Bottom of the lowest band, from local energies, in a hexagonal lattice with plane group p31m

A particle in the infinite continuum has H = −∇² + V, where

V = −0.6 C₁ + 0.3 C₂
C₁ = cos x + cos y + cos(x − y)
C₂ = sin(3x − 2y) + sin(3x − y) − sin(2x − 3y) − sin(2x + y) − sin(x − 3y) − sin(x + 2y)

The coordinates are the phases bᵢ·r of the cell's reciprocal basis, so ∇² = ∂x² + ∂x∂y + ∂y², with energies in units of ħ²b₁²/2m. Reciprocal vectors G = (h, j) have integer entries, and |G|² = h² + hj + j². Bound the least energy E₀, which is measured from V's mean.

Bounds are rounded outwards (lower ones down, upper ones up). Percentages come from the printed numbers.

Term by term V ≥ −(0.6×3 + 0.3×6) = −3.6, and subdividing the cell proves V ≥ v = −2.27. To improve on E₀ ≥ −2.27, write H = (∇ + ∇S)†·(∇ + ∇S) + ε, with S real and periodic. Here ε = V + ∇²S − |∇S|² is the local energy of exp(−S). The first term is nonnegative and annihilates exp(−S), so min ε ≤ E₀ ≤ max ε (Barta).

Build S from C₁ and C₂. Each symmetrized wave C below has −∇²C = tC, so its coefficient in ∇Cᵢ·∇Cⱼ is that in CᵢCⱼ times (tᵢ + tⱼ − t)/2.

wave | t | size at most
C₁ | 1 | 3
C₂ | 7 | 6
C₃ = cos(2x − y) + cos(x − 2y) + cos(x + y) | 3 | 3
C₄ = sin(2x − y) − sin(x − 2y) − sin(x + y) | 3 | 3
C₅ = cos 2x + cos 2y + cos(2x − 2y) | 4 | 3
C₆ = cos(3x − 2y) + cos(3x − y) + cos(2x − 3y) + cos(2x + y) + cos(x − 3y) + cos(x + 2y) | 7 | 6
C₇ = cos(4x − 2y) + cos(2x − 4y) + cos(2x + 2y) | 12 | 3
C₈ = sin(4x − 2y) − sin(2x − 4y) − sin(2x + 2y) | 12 | 3
C₉ = sin(4x − 3y) + sin(4x − y) − sin(3x − 4y) − sin(3x + y) − sin(x − 4y) − sin(x + 3y) | 13 | 6
C₁₀ = cos 4x + cos 4y + cos(4x − 4y) | 16 | 3
C₁₁ = cos(5x − 4y) + cos(5x − y) + cos(4x − 5y) + cos(4x + y) + cos(x − 5y) + cos(x + 4y) | 21 | 6
C₁₂ = cos 5x + cos 5y + cos(5x − 5y) | 25 | 3
C₁₃ = cos(6x − 3y) + cos(3x − 6y) + cos(3x + 3y) | 27 | 3
C₁₄ = cos(6x − 4y) + cos(6x − 2y) + cos(4x − 6y) + cos(4x + 2y) + cos(2x − 6y) + cos(2x + 4y) | 28 | 6

C₁² = 3/2 + C₁ + C₃ + (1/2) C₅, so |∇C₁|² = 3/2 + (1/2) C₁ − (1/2) C₃ − (1/2) C₅
C₁C₂ = C₄ + (1/2) C₂ + C₈ + (1/2) C₉, so ∇C₁·∇C₂ = (5/2) C₄ + (1/4) C₂ − 2 C₈ − (5/4) C₉
C₂² = 3 + C₁ − C₃ − C₆ − C₇ + C₁₀ + C₁₁ + C₁₂ − C₁₃ − (1/2) C₁₄, so |∇C₂|² = 21 + (13/2) C₁ − (11/2) C₃ − (7/2) C₆ − C₇ − C₁₀ − (7/2) C₁₁ − (11/2) C₁₂ + (13/2) C₁₃ + (7/2) C₁₄

For S = s₁C₁ + s₂C₂, ε has mean −1.5 s₁² − 21 s₂², and its terms include C₁ times −0.6 − s₁ − 0.5 s₁² − 6.5 s₂² and C₂ times 0.3 − 7 s₂ − 0.5 s₁s₂.

The coefficients −0.6 and 3/70 would make ∇²S cancel V. Tuned for a term-by-term estimate, S = −0.094 C₁ + 0.043 C₂ gives
ε = −0.052083 − 0.5224365 C₁ + 0.001021 C₂ + 0.0145875 C₃ + 0.02021 C₄ + 0.004418 C₅ + 0.0064715 C₆ + 0.001849 C₇ − 0.016168 C₈ − 0.010105 C₉ + 0.001849 C₁₀ + 0.0064715 C₁₁ + 0.0101695 C₁₂ − 0.0120185 C₁₃ − 0.0064715 C₁₄.
The waves add up to at most 1.9944 in size, so E₀ ≥ −2.047.

Tuned for the true minimum, S = −0.31 C₁ + 0.036 C₂ gives
ε = −0.171366 − 0.346474 C₁ + 0.05358 C₂ + 0.055178 C₃ + 0.0558 C₄ + 0.04805 C₅ + 0.004536 C₆ + 0.001296 C₇ − 0.04464 C₈ − 0.0279 C₉ + 0.001296 C₁₀ + 0.004536 C₁₁ + 0.007128 C₁₂ − 0.008424 C₁₃ − 0.004536 C₁₄.
At (0, π/2), ε ≈ −0.920, and subdivision proves −0.921 ≤ ε ≤ 0.44 everywhere.

Since min ε is concave in S, it can be maximized numerically, and then proved by subdivision. The listed waves join S in order of their terms' sizes in the last ε above. The shortfall is measured from the upper end of −0.66710 ≤ E₀ ≤ −0.66709, which Ritz's method and a Schur complement give in 468 fully symmetric functions (the ground state is positive, so it has that symmetry).

waves in S | rounded coefficients of C₁, C₂ | E₀ ≥ | relative shortfall | time
C₁ and C₂ | −0.32, 0.037 | −0.921 | 38% | 34 ms
+ C₄, C₉ | −0.36, 0.040 | −0.880 | 32% | 33 ms
+ C₃, C₅, C₈ | −0.51, 0.034 | −0.752 | 13% | 72 ms
+ C₆, C₇, C₁₀, C₁₁, C₁₂, C₁₃, C₁₄ | −0.57, 0.032 | −0.693 | 3.9% | 0.2 s
+ 14 more from the previous row's ε | −0.60, 0.034 | −0.6744 | 1.1% | 2.3 s

Add one wave to C₁ and C₂ and optimize again, for six of the twelve others. C₃ with a rounded coefficient of 0.032 gives E₀ ≥ −0.892 (removing 11% of the shortfall), C₄ with 0.019 gives −0.884 (15%), C₆ with 0.0022 gives −0.913 (3.2%), C₈ with −0.0038 gives −0.877 (17%) and C₉ with −0.0036 gives −0.880 (16%). C₅ removes little or nothing.

Second-order perturbation theory gives −0.6²×(3/2)/1 − 0.3²×3/7 ≈ −0.5786, which is provably too high, by about 13% of |E₀|.